Three-index conditions on a few orbitals: quartet BGe, (7e, 8o)

The bond length is set to 1.98 Å. H is the Coulomb Hamiltonian of 7 electrons in the 8 natural orbitals of a ⁴A₂ CASSCF/def2-SVP solution, with 15 inner orbitals (8 a₁, 1 a₂, 3 b₁, 3 b₂) kept full. This finite model is defined by its integrals in double precision, and its lower bounds say nothing about the continuum.

Orbitals (C2v labels; main atomic weights):
1 (a₁): σ; Ge 4s 63%, B 2s 22%
2 (a₁): σ; Ge 4p 41%, B 2s 35%
3 (a₁): σ on B; B 2p 58%, B 2s 26%
4 (b₁), 5 (b₂): π; Ge 4p 54%, B 2p 45%
6 (b₁), 7 (b₂): π*; B 2p 54%, Ge 4p 45%
8 (a₁): σ*; Ge 4p 41%, B 2p 27%

The determinant Φ with occupations |22111000⟩ and unpaired spins up lies at −2099.6286 hartree. E is H's lowest quartet eigenvalue, in millihartree (mEh) from there, and −E will be called the correlation energy. On which orbitals must T1 and T2′ be imposed to mend the DQG lower bound?

Energy bounds are rounded outwards (lower ones down, upper ones up). The gaps and percentages that follow come from the printed numbers.

⟨H⟩ is linear in the one- and two-electron density matrices (the moments), so its minimum under conditions that every state obeys is a lower bound, here certified in interval arithmetic. The minimizing moments are called the optimum. With annihilators a, occupations n = a†a and their total N, ⟨B†B⟩ ≥ 0 for any linear combination B of monomials aa (D), a†a† (Q) or a†a (G). For aaa (T1) or a†aa (T2), the three-electron terms cancel in ⟨B†B + BB†⟩ ≥ 0. T2′ is ⟨B†B + CC†⟩ ≥ 0, where C is of type a†aa and B adds single annihilators to it. With S_z = S = 3/2, the sum rules are ⟨X(N↑ − 5)⟩ = ⟨X(N↓ − 2)⟩ = ⟨XS₊⟩ = 0 for X = 1 or a†a.

Full CI (352 ⁴A₂ functions) gives a state Ψ with the leading weights |22111000⟩ 0.907, |21201100⟩ 0.011, |21210010⟩ 0.011, |22100110⟩ 0.011, |20111200⟩ 0.0055, |20111020⟩ 0.0055 and occupations 1.975, 1.916, 1.011, 0.978, 0.978, 0.056, 0.056, 0.029. Ψ proves E ≤ −67.192 and is numerically exact, so a lower bound's gap to that is its own slack. DQG gives E ≥ −77.47 in 0.9 s, a gap of 10.278 mEh, or 15% of the correlation energy.

Restricted to k orbitals, T1 and T2′ are matrices with one row for each operator, or C(2k,3) + 2k C(2k,2) + 2k rows. The DQG optimum, with (uncertified) occupations 1.960, 1.875, 1.013, 0.981, 0.981, 0.076, 0.076, 0.039, violates them by over 10⁻⁵ on 0 of the 28 pairs, 5 of the 56 triples and 37 of the 70 quadruples of orbitals. An eigenvalue is the least value of a condition's mean square over B with coefficients of norm 1. Each line below adds the conditions on one of the most violated sets to DQG, or on all sets of a size at once, as separate matrices.
orbitals | rows | lowest eigenvalue | E ≥ | DQG gap closed
{1,2,8} | 116 | −0.0051 | −77.37 | 1.0%
{1,2,6} | 116 | −0.0050 | −77.45 | 0.2%
{1,2,7} | 116 | −0.0050 | −77.45 | 0.2%
{1,2,3,8} | 288 | −0.0086 | −76.29 | 11%
{1,2,4,6} | 288 | −0.0073 | −77.39 | 0.8%
{1,2,5,7} | 288 | −0.0073 | −77.39 | 0.8%
{1,2,4,8} | 288 | −0.0056 | −77.34 | 1.3%
all pairs | 896 | – | −77.47 | 0%
all triples | 6496 | – | −77.23 | 2.3%

Now grow the best of those quadruples, 1, 2 [σ], 3 [σ on B] and 8 [σ*], by adding each time the orbital that exposes the lowest eigenvalue. The DQG optimum violates T1 on the set. Take B₁ = a₈↑a₂↑a₁↓, B₂ = a₈↑a₁↓a₁↑ and B₃ = a₈↑a₃↑a₁↓ (braces are anticommutators).
rounded mean of | Ψ | DQG
{B₁†, B₁} = n₁↓n₂↑n₈↑ + (1−n₁↓)(1−n₂↑)(1−n₈↑) = 1 − n₁↓ − n₂↑ − n₈↑ + n₁↓n₂↑ + n₁↓n₈↑ + n₂↑n₈↑ | 0.0174 | 0.0179
{B₂†, B₂} = n₁↑n₁↓n₈↑ + (1−n₁↑)(1−n₁↓)(1−n₈↑) | 0.0166 | 0.0118
{B₃†, B₃} = n₁↓n₃↑n₈↑ + (1−n₁↓)(1−n₃↑)(1−n₈↑) | 0.0087 | 0.0055
{B₁†, B₂} = −[n₁↓n₈↑ − (1−n₁↓)(1−n₈↑)]a†₂↑a₁↑ = (1 − n₁↓ − n₈↑)a†₂↑a₁↑ | −0.0045 | −0.0052
{B₁†, B₃} = [n₁↓n₈↑ − (1−n₁↓)(1−n₈↑)]a†₂↑a₃↑ = −(1 − n₁↓ − n₈↑)a†₂↑a₃↑ | 0.0057 | 0.0076
{B₂†, B₃} = −[n₁↓n₈↑ − (1−n₁↓)(1−n₈↑)]a†₁↑a₃↑ = (1 − n₁↓ − n₈↑)a†₁↑a₃↑ | 0.0032 | 0.0037
For B = B₁ + B₂ − 2B₃, the last column gives ⟨B†B + BB†⟩ = 0.0179 + 0.0118 + 4×0.0055 − 2×0.0052 − 4×0.0076 − 4×0.0037 = −0.0039, against 0.0242 in Ψ.
The DQG optimum violates T2′ on the set. Take B₁ = a†₃↑a₈↑a₁↓, B₂ = a†₁↑a₈↑a₁↓ and B₃ = a†₂↑a₈↑a₁↓.
rounded mean of | Ψ | DQG
{B₁†, B₁} = n₁↓(1−n₃↑)n₈↑ + (1−n₁↓)n₃↑(1−n₈↑) = n₃↑ − n₁↓n₃↑ + n₁↓n₈↑ − n₃↑n₈↑ | 0.0208 | 0.0157
{B₂†, B₂} = (1−n₁↑)n₁↓n₈↑ + n₁↑(1−n₁↓)(1−n₈↑) | 0.0128 | 0.0095
{B₃†, B₃} = n₁↓(1−n₂↑)n₈↑ + (1−n₁↓)n₂↑(1−n₈↑) | 0.0121 | 0.0034
{B₁†, B₂} = −[n₁↓n₈↑ − (1−n₁↓)(1−n₈↑)]a†₁↑a₃↑ = (1 − n₁↓ − n₈↑)a†₁↑a₃↑ | 0.0032 | 0.0037
{B₁†, B₃} = −[n₁↓n₈↑ − (1−n₁↓)(1−n₈↑)]a†₂↑a₃↑ = (1 − n₁↓ − n₈↑)a†₂↑a₃↑ | −0.0057 | −0.0076
{B₂†, B₃} = −[n₁↓n₈↑ − (1−n₁↓)(1−n₈↑)]a†₂↑a₁↑ = (1 − n₁↓ − n₈↑)a†₂↑a₁↑ | −0.0045 | −0.0052
For B = B₁ + B₂ + 2B₃, the last column gives ⟨B†B + BB†⟩ = 0.0157 + 0.0095 + 4×0.0034 + 2×0.0037 − 4×0.0076 − 4×0.0052 = −0.0050, against 0.0476 in Ψ. With 288 rows on {1,2,3,8} (1.3 s), E ≥ −76.29: 11% of the DQG gap is closed.

Adding orbital 4, 5, 6 or 7 would expose an eigenvalue of −0.0015, −0.0015, −0.0048 or −0.0048, so 7 [π*] is next. The previous optimum violates T2′ on the enlarged set. Take B₁ = a†₇↓a₂↓a₁↓ and B₂ = a†₂↑a₇↑a₁↓.
rounded mean of | Ψ | optimum
{B₁†, B₁} = n₁↓n₂↓(1−n₇↓) + (1−n₁↓)(1−n₂↓)n₇↓ = n₇↓ + n₁↓n₂↓ − n₁↓n₇↓ − n₂↓n₇↓ | 0.9266 | 0.9004
{B₂†, B₂} = n₁↓(1−n₂↑)n₇↑ + (1−n₁↓)n₂↑(1−n₇↑) | 0.0135 | 0.0047
{B₁†, B₂} = [n₁↓ + (1−n₁↓)]a†₂↑a†₂↓a₇↓a₇↑ = a†₂↑a†₂↓a₇↓a₇↑ | −0.0711 | −0.0796
In the last column the cross term's size exceeds the Cauchy–Schwarz limit √(0.9004×0.0047) = 0.0651. For B = B₁ + 9B₂, ⟨B†B + BB†⟩ = 0.9004 + 81×0.0047 − 18×0.0796 = −0.1517, against 0.7403 in Ψ. With 580 rows on {1,2,3,7,8} (1.5 s), E ≥ −76.03: 14% of the DQG gap is closed.

Adding orbital 4, 5 or 6 would expose an eigenvalue of −0.0018, −0.0093 or −0.0073, so 5 [π] is next. The previous optimum violates T1 on the enlarged set. Take B₁ = a₅↑a₂↑a₁↓ and B₂ = a₇↑a₅↓a₅↑.
rounded mean of | Ψ | optimum
{B₁†, B₁} = n₁↓n₂↑n₅↑ + (1−n₁↓)(1−n₂↑)(1−n₅↑) = 1 − n₁↓ − n₂↑ − n₅↑ + n₁↓n₂↑ + n₁↓n₅↑ + n₂↑n₅↑ | 0.9374 | 0.9391
{B₂†, B₂} = n₅↑n₅↓n₇↑ + (1−n₅↑)(1−n₅↓)(1−n₇↑) | 0.0094 | 0.0044
{B₁†, B₂} = [n₅↑ + (1−n₅↑)]a†₁↓a†₂↑a₇↑a₅↓ = a†₁↓a†₂↑a₇↑a₅↓ | 0.0575 | 0.0768
In the last column the cross term's size exceeds the Cauchy–Schwarz limit √(0.9391×0.0044) = 0.0643. For B = B₁ − 10B₂, ⟨B†B + BB†⟩ = 0.9391 + 100×0.0044 − 20×0.0768 = −0.1569, against 0.7274 in Ψ.
The previous optimum violates T2′ on the enlarged set. Take B₁ = a†₅↓a₅↑a₁↓, B₂ = a†₇↓a₅↑a₂↓ and B₃ = a†₂↑a₇↑a₅↑.
rounded mean of | Ψ | optimum
{B₁†, B₁} = n₁↓n₅↑(1−n₅↓) + (1−n₁↓)(1−n₅↑)n₅↓ = n₅↓ + n₁↓n₅↑ − n₁↓n₅↓ − n₅↑n₅↓ | 0.9474 | 0.9424
{B₂†, B₂} = n₂↓n₅↑(1−n₇↓) + (1−n₂↓)(1−n₅↑)n₇↓ | 0.9233 | 0.8995
{B₃†, B₃} = (1−n₂↑)n₅↑n₇↑ + n₂↑(1−n₅↑)(1−n₇↑) | 0.0107 | 0.0116
{B₁†, B₂} = −[n₅↑ + (1−n₅↑)]a†₁↓a†₇↓a₅↓a₂↓ = −a†₁↓a†₇↓a₅↓a₂↓ | −0.0046 | −0.0050
{B₁†, B₃} = −[n₅↑ + (1−n₅↑)]a†₁↓a†₂↑a₇↑a₅↓ = −a†₁↓a†₂↑a₇↑a₅↓ | −0.0575 | −0.0768
{B₂†, B₃} = −[n₅↑ + (1−n₅↑)]a†₂↑a†₂↓a₇↓a₇↑ = −a†₂↑a†₂↓a₇↓a₇↑ | 0.0711 | 0.0723
For B = B₁ − B₂ + 12B₃, the last column gives ⟨B†B + BB†⟩ = 0.9424 + 0.8995 + 144×0.0116 + 2×0.0050 − 24×0.0768 − 24×0.0723 = −0.0561, against 0.3343 in Ψ. With 1,024 rows on {1,2,3,5,7,8} (3.2 s), E ≥ −74.11: 33% of the DQG gap is closed.

Adding orbital 4 or 6 would expose an eigenvalue of −0.0039 or −0.0066, so 6 [π*] is next. The previous optimum violates T1 on the enlarged set. Take B₁ = a₆↑a₅↓a₃↑, B₂ = a₆↑a₅↓a₂↑, B₃ = a₇↓a₆↑a₃↑ and B₄ = a₇↓a₆↑a₂↑.
rounded mean of | Ψ | optimum
{B₁†, B₁} = n₃↑n₅↓n₆↑ + (1−n₃↑)(1−n₅↓)(1−n₆↑) = 1 − n₃↑ − n₅↓ − n₆↑ + n₃↑n₅↓ + n₃↑n₆↑ + n₅↓n₆↑ | 0.00669 | 0.01505
{B₂†, B₂} = n₂↑n₅↓n₆↑ + (1−n₂↑)(1−n₅↓)(1−n₆↑) | 0.01015 | 0.01184
{B₃†, B₃} = n₃↑n₆↑n₇↓ + (1−n₃↑)(1−n₆↑)(1−n₇↓) | 0.00910 | 0.01103
{B₄†, B₄} = n₂↑n₆↑n₇↓ + (1−n₂↑)(1−n₆↑)(1−n₇↓) | 0.00798 | 0.00450
{B₁†, B₂} = [n₅↓n₆↑ − (1−n₅↓)(1−n₆↑)]a†₃↑a₂↑ = −(1 − n₅↓ − n₆↑)a†₃↑a₂↑ | −0.00215 | −0.00542
{B₁†, B₃} = −[n₃↑n₆↑ − (1−n₃↑)(1−n₆↑)]a†₅↓a₇↓ = (1 − n₃↑ − n₆↑)a†₅↓a₇↓ | 0.00158 | 0.00264
{B₁†, B₄} = −[n₆↑ + (1−n₆↑)]a†₃↑a†₅↓a₇↓a₂↑ = −a†₃↑a†₅↓a₇↓a₂↑ | 0.00144 | 0.00197
{B₂†, B₃} = −[n₆↑ + (1−n₆↑)]a†₂↑a†₅↓a₇↓a₃↑ = −a†₂↑a†₅↓a₇↓a₃↑ | 0.00430 | 0.00463
{B₂†, B₄} = −[n₂↑n₆↑ − (1−n₂↑)(1−n₆↑)]a†₅↓a₇↓ = (1 − n₂↑ − n₆↑)a†₅↓a₇↓ | 0.00008 | 0.00067
{B₃†, B₄} = [n₆↑n₇↓ − (1−n₆↑)(1−n₇↓)]a†₃↑a₂↑ = −(1 − n₆↑ − n₇↓)a†₃↑a₂↑ | −0.00286 | −0.00560
For B = B₁ + B₂ − 2B₃ − 2B₄, the last column gives ⟨B†B + BB†⟩ = 0.01505 + 0.01184 + 4×0.01103 + 4×0.00450 − 2×0.00542 − 4×0.00264 − 4×0.00197 − 4×0.00463 − 4×0.00067 − 8×0.00560 = −0.00627, against 0.02838 in Ψ.
The previous optimum violates T2′ on the enlarged set. Take B₁ = a†₆↓a₂↓a₁↓ and B₂ = a†₂↑a₆↑a₁↓.
rounded mean of | Ψ | optimum
{B₁†, B₁} = n₁↓n₂↓(1−n₆↓) + (1−n₁↓)(1−n₂↓)n₆↓ = n₆↓ + n₁↓n₂↓ − n₁↓n₆↓ − n₂↓n₆↓ | 0.9266 | 0.9058
{B₂†, B₂} = n₁↓(1−n₂↑)n₆↑ + (1−n₁↓)n₂↑(1−n₆↑) | 0.0135 | 0.0068
{B₁†, B₂} = [n₁↓ + (1−n₁↓)]a†₂↑a†₂↓a₆↓a₆↑ = a†₂↑a†₂↓a₆↓a₆↑ | −0.0711 | −0.0849
In the last column the cross term's size exceeds the Cauchy–Schwarz limit √(0.9058×0.0068) = 0.0785. For B = B₁ + 9B₂, ⟨B†B + BB†⟩ = 0.9058 + 81×0.0068 − 18×0.0849 = −0.0716, against 0.7403 in Ψ. With 1,652 rows on {1,2,3,5,6,7,8} (4.4 s), E ≥ −72.68: 47% of the DQG gap is closed.

Orbital 4 [π] comes last. With 2,496 rows on {1,2,3,4,5,6,7,8} (11 s), E ≥ −67.637: 96% of the DQG gap is closed, and 0.445 mEh (0.66% of the correlation energy) is left.